Weighted clusters for a compass-type model on the stacked triangular lattice, K = (1, 1)

Spins 1/2 with Pauli matrices σ = (X, Y, Z) sit on the infinite stacked triangular lattice (identical layers directly above each other). Its 3D cell has one site (A), and A(1,0,0) is A shifted by (1,0,0) cells. Each cell's four bonds form two symmetry classes:
class 1, K₁ = 1: x-bonds A–A(1,0,0), A–A(0,1,0), A–A(1,−1,0) (in a layer, making sheets)
class 2, K₂ = 1: y-bond A–A(0,0,1) (between layers, making chains)
H = Σ K σᵞᵢσᵞⱼ counts each bond once. Here γ is the bond's own axis. Bound the ground-state energy per site, e.

Bounds are rounded outwards (lower ones down, upper ones up), and a tiny safety margin can shift even round values. Gaps and percentages come from the printed numbers.

Let k₁, k₂ be the means of ⟨σᵞσᵞ⟩ over each class. Then e = 3k₁ + k₂. A site's half of its bonds splits by axis into anticommuting sums, with norms (3, 1) at A. Their squares add, so e ≥ −√(3² + 1²) ≥ −3.1623.

Any state bounds e from above. These repeat a unit along the given cell vectors, perhaps with commuting or disjoint gates on top, so that interval arithmetic can evaluate them on the infinite lattice.
optimized unit | repeated by | e ≤
six unentangled spins | (2,−1,0) (1,1,0) (0,0,2) | −1.3333
six spins with 24 commuting gates exp(−iθSᶻSᶻ), one a bond, in local axes | (2,−1,0) (1,1,0) (0,0,2) | −1.3881
one 6-site cluster | (2,−1,0) (1,1,0) (0,0,2) | −1.3623
one 6-site cluster joined by two 3-site gates | (2,−1,0) (1,1,0) (0,0,2) | −1.3638

For Anderson's cluster bound, spread one cell's total couplings, 3 for k₁ and 1 for k₂, over the matching terms in a cluster, to make an operator W. Averaged over its symmetry copies, ⟨W⟩ = e in the ground state, so e ≥ λ for its lowest eigenvalue λ. The weights can be tuned, and other terms added with weights that cancel over equivalent places, since neither changes that average. These are six of 39 clusters tried with tuned weights, each the best trade-off of bound and simplicity in its size range, except V, picked as a weaker contrast:
I, a class-2 bond with three of its 14 neighbours: A, A(0,0,1), A(−1,0,0), A(0,−1,0), A(−1,1,0)
II, a class-2 bond with five of its 14 neighbours: A, A(0,0,1), A(−1,0,0), A(0,−1,0), A(−1,1,0), A(0,−1,1), A(−1,1,1)
III, a class-1 triangle with six of its 15 neighbours: A, A(1,0,0), A(0,1,0), A(0,0,1), A(0,0,−1), A(1,0,1), A(1,0,−1), A(0,1,1), A(0,1,−1)
IV, a square with seven of its 20 neighbours: A, A(1,0,0), A(1,0,1), A(0,0,1), A(−1,0,0), A(0,1,0), A(1,−1,0), A(0,1,1), A(1,−1,1), A(0,−1,0), A(−1,1,0)
V, A with its eight neighbours and two further sites: A, A(0,0,1), A(0,0,−1), A(0,0,2), A(0,0,−2), A(1,0,0), A(−1,0,0), A(0,1,0), A(0,−1,0), A(1,−1,0), A(−1,1,0)
VI, a class-2 bond with twelve of its 14 neighbours: A, A(0,0,1), A(1,0,0), A(−1,0,0), A(0,1,0), A(0,−1,0), A(1,−1,0), A(−1,1,0), A(1,0,1), A(−1,0,1), A(0,1,1), A(0,−1,1), A(1,−1,1), A(−1,1,1)

The table has certified lower bounds on e, with the number of free weights in brackets. The gap is from a row's best bound to the best trial state's energy, relative to that energy's magnitude, 1.3881.
cluster | sites | bonds by class | equal weights | tuned weights | added pair terms | added four-site terms | gap | seconds
I | 5 | 5+1 | −2.3662 | −1.7371 (2) | −1.7371 (9) | −1.7371 (18) | 25% | <0.1
II | 7 | 7+3 | −2.2770 | −1.6752 (4) | −1.6752 (24) | not run | 21% | 0.1
III | 9 | 9+6 | −1.6274 | −1.6189 (1) | −1.6189 (3) | −1.6170 (27) | 16% | 0.3
IV | 11 | 17+4 | −1.9002 | −1.6005 (11) | −1.5784 (81) | not run | 14% | 7
V | 11 | 12+4 | −2.5001 | −1.7371 (2) | −1.7108 (9) | −1.7108 (18) | 23% | 0.8
VI | 14 | 24+7 | −1.8008 | −1.5775 (2) | −1.5775 (9) | not run | 14% | 10
On VI, tuned weights close 54% of the gap from −1.8008 and added pair terms none. The 9 sites of III beat the 11 of V by 0.0938.

Number the sites of VI from 1 to 14. Each row's terms share its weight evenly.
for | terms | equal weight | mean in a ground state of that W | tuned weight
k₁ | 1–3, 1–4, 1–5, 1–6, 1–7, 1–8, 2–9, 2–10, 2–11, 2–12, 2–13, 2–14 | 1.5 | −0.051 | 2.1
k₁ | 3–5, 3–7, 4–6, 4–8, 5–8, 6–7, 9–11, 9–13, 10–12, 10–14, 11–14, 12–13 | 1.5 | −0.837 | 0.9
k₂ | 1–2 | 1/7 | −0.943 | 0.5
k₂ | 3–9, 4–10, 5–11, 6–12, 7–13, 8–14 | 6/7 | −0.390 | 0.5
Equal weights let k₁ be −0.837 on 3–5 but −0.051 on the equivalent 1–3. Tuning gives these two terms the weights 0.075 and 0.18, and both means become −0.295 in a mixture of the tuned W's lowest states. With these rounded weights, interval Cholesky factorization proves W ≥ −1.5782, so e ≥ −1.5782. The table's −1.5775 comes from a separate certificate, with the weights tuned to seven decimals.

The best lower bound is the table's entry for VI with tuned weights, whose certificate isn't printed. So −1.5775 ≤ e ≤ −1.3881, which is 0.0548 to 0.2442 below the unentangled state's −1.3333. Diagonalizing 16 sites with periods (2,0,1) (2,−2,−1) (0,2,−2) gives an uncertified −1.3124, which the upper bound rules out for the infinite lattice.
uncertified mean | optimum of cluster VI | best trial state | difference × coefficient in e
k₁ | −0.2949 | −0.3156 | −0.0621
k₂ | −0.6929 | −0.4414 | 0.2515
The last column adds up to 0.1894, which is cluster VI's gap.

Retuning cluster IV, without added terms, at other values of K₂ gives these bounds, beside its uncertified means:
K₂ | e ≥ | k₁ | k₂
0.25 | −1.1291 | −0.33 | −0.54
0.5 | −1.2724 | −0.32 | −0.60
0.75 | −1.4298 | −0.31 | −0.66
1.25 | −1.7834 | −0.28 | −0.75
1.5 | −1.9769 | −0.26 | −0.79
2 | −2.3891 | −0.23 | −0.85
Used as a trial state at another K₂, the original ground state has energy e + (k₂)(K₂ − 1), which can't be below that row's bound. Since e ≤ −1.3881, K₂ = 0.25 gives k₂ ≤ (−1.1291 + 1.3881)/(−0.75) ≤ −0.345.